Stark shift of germetane at 40 kV/cm

Treat germetane (SMILES C1[CH2][GeH2][CH2]1), in one puckered conformation, as a rigid rotor with principal axes a, b and c, ignoring nuclear spin and any torsion or inversion (whose tunnelling can average away a component of a real dipole). Its calculated dipole (B3LYP/def2-SVPD) is 0.34 D along the a axis and 0.09 D along the c axis. With no angular momentum about the field, a state is a function of the field's direction n = (x, y, z) in the frame (a, b, c). In GHz, with its rounded rotational constants, a coupling of 0.5034 per D·kV/cm and L = −i n×∇ on the unit sphere,

H = 8.66 L_x² + 4.1 L_y² + 3.1 L_z² − 6.85x − 1.81z.

Bound its lowest eigenvalue E, and how well 40 kV/cm orients the dipole. All claims are about this model, not about experiment.

Bounds, including derived ones and any figure marked "at least", are rounded outwards (lower ones down, upper ones up), and the field term's minimum is rounded down. Gaps and percentages come from the printed bounds.

The field term alone gives E ≥ −7.08510. To use the kinetic energy, take Barta's bound E ≥ min Hψ/ψ with ψ = exp(k·n). The linear part of this local energy is (7.2k_x − 6.85)x + (12.76k_z − 1.81)z, when k_y = 0, and the rest is −8.66(n×k)_x² − 4.1(n×k)_y² − 3.1(n×k)_z². Cancelling the linear part, with k ≈ (0.951, 0, 0.142), proves E ≥ −3.80. The better choice k = (0.67, 0, 0.115) has

Hψ/ψ ≈ −2.026x − 0.3426z − 0.0542x² + 0.6318xz − 1.5061y² − 1.8405z².

Add 1.898(x² + y² + z² − 1), which is zero, and complete the squares:

1.844(x + 0.1713z − 0.5494)² + 0.3919y² + 0.003384(z + 0.6687)² − 2.4561.

Done in exact fractions, this gives E ≥ −2.457.

From above, k = (0.8, 0, 0.13) has |⟨n⟩| = coth 2|k| − 1/(2|k|) = 0.464445, with |k| = 0.810494, and energy (0.464445/0.810494)(3.6·0.8² + 6.38·0.13² − 6.85·0.8 − 1.81·0.13). Hence E ≤ −1.893.

For a convergent ladder, keep the spherical harmonics up to J, and within the rest replace the field term by its minimum, about −7.08510. That lowers H and leaves only shell J + 1 coupled; higher shells lie above 3.1(J + 2)(J + 3) − 7.08510. At J = 0 the coupled levels solve E = −6.85²/[3(0.115 − E)] − 1.81²/[3(5.675 − E)], the rest of shell 1 lies at 4.675, and the bound is the least of all these.

J | lower | Ritz (upper) | gap/|E| | time
0 | −4.0 | 0 | 210% | 4 ms
1 | −1.95 | −1.81 | 7.3% | 4 ms
2 | −1.9079 | −1.9064 | 0.079% | 6 ms
3 | −1.9076779 | −1.9076729 | 0.00026% | 6 ms
4 | −1.9076774 | −1.9076773 | 5.2×10⁻⁶% | 7 ms

So the exponentials miss E by 29% from below and 0.77% from above, and the ladder passes them at J = 1 and J = 2. Second-order perturbation theory, −(6.85²/7.2 + 1.81²/12.76)/3 = −2.258, is too low by at least 0.35. Harmonic libration about the field, with quanta 7.005 and 7.622, gives half their sum less 7.08510, or 0.228, too high by at least 2.1. Taken alone, the dipole along a gives [−1.8404, −1.8403] and the dipole along c gives [−0.085177, −0.085176]; their sum is too low by at least 0.017.

E is concave in the field, and its slope against the relative field is −√(6.85² + 1.81²)⟨cos⟩, for the angle between dipole and field. At 39.6 and 40.4 kV/cm it is at least −1.87459 and −1.94096, against at most −1.90767 midway. So (−1.87459 + 1.90767)/0.01 ≤ √(6.85² + 1.81²)⟨cos⟩ ≤ (−1.90767 + 1.94096)/0.01, and for germetane ⟨cos⟩ lies in [0.4668, 0.4699]. The last Ritz state has ⟨n⟩ = (0.465, 0, 0.074), uncertified, for a dipole along (0.967, 0, 0.255). The next eigenvalue of this H, 7.2 above E without a field, lies in [8.085081, 8.085083] by the last row's matrices, which is 9.99275 to 9.99277 above it.

Gaps and ratios use the printed bounds unless stated. Intermediate decimals and uncertified values are each rounded from full precision. The comparisons with E use the table's best bounds, which are tighter than the worked exponentials'.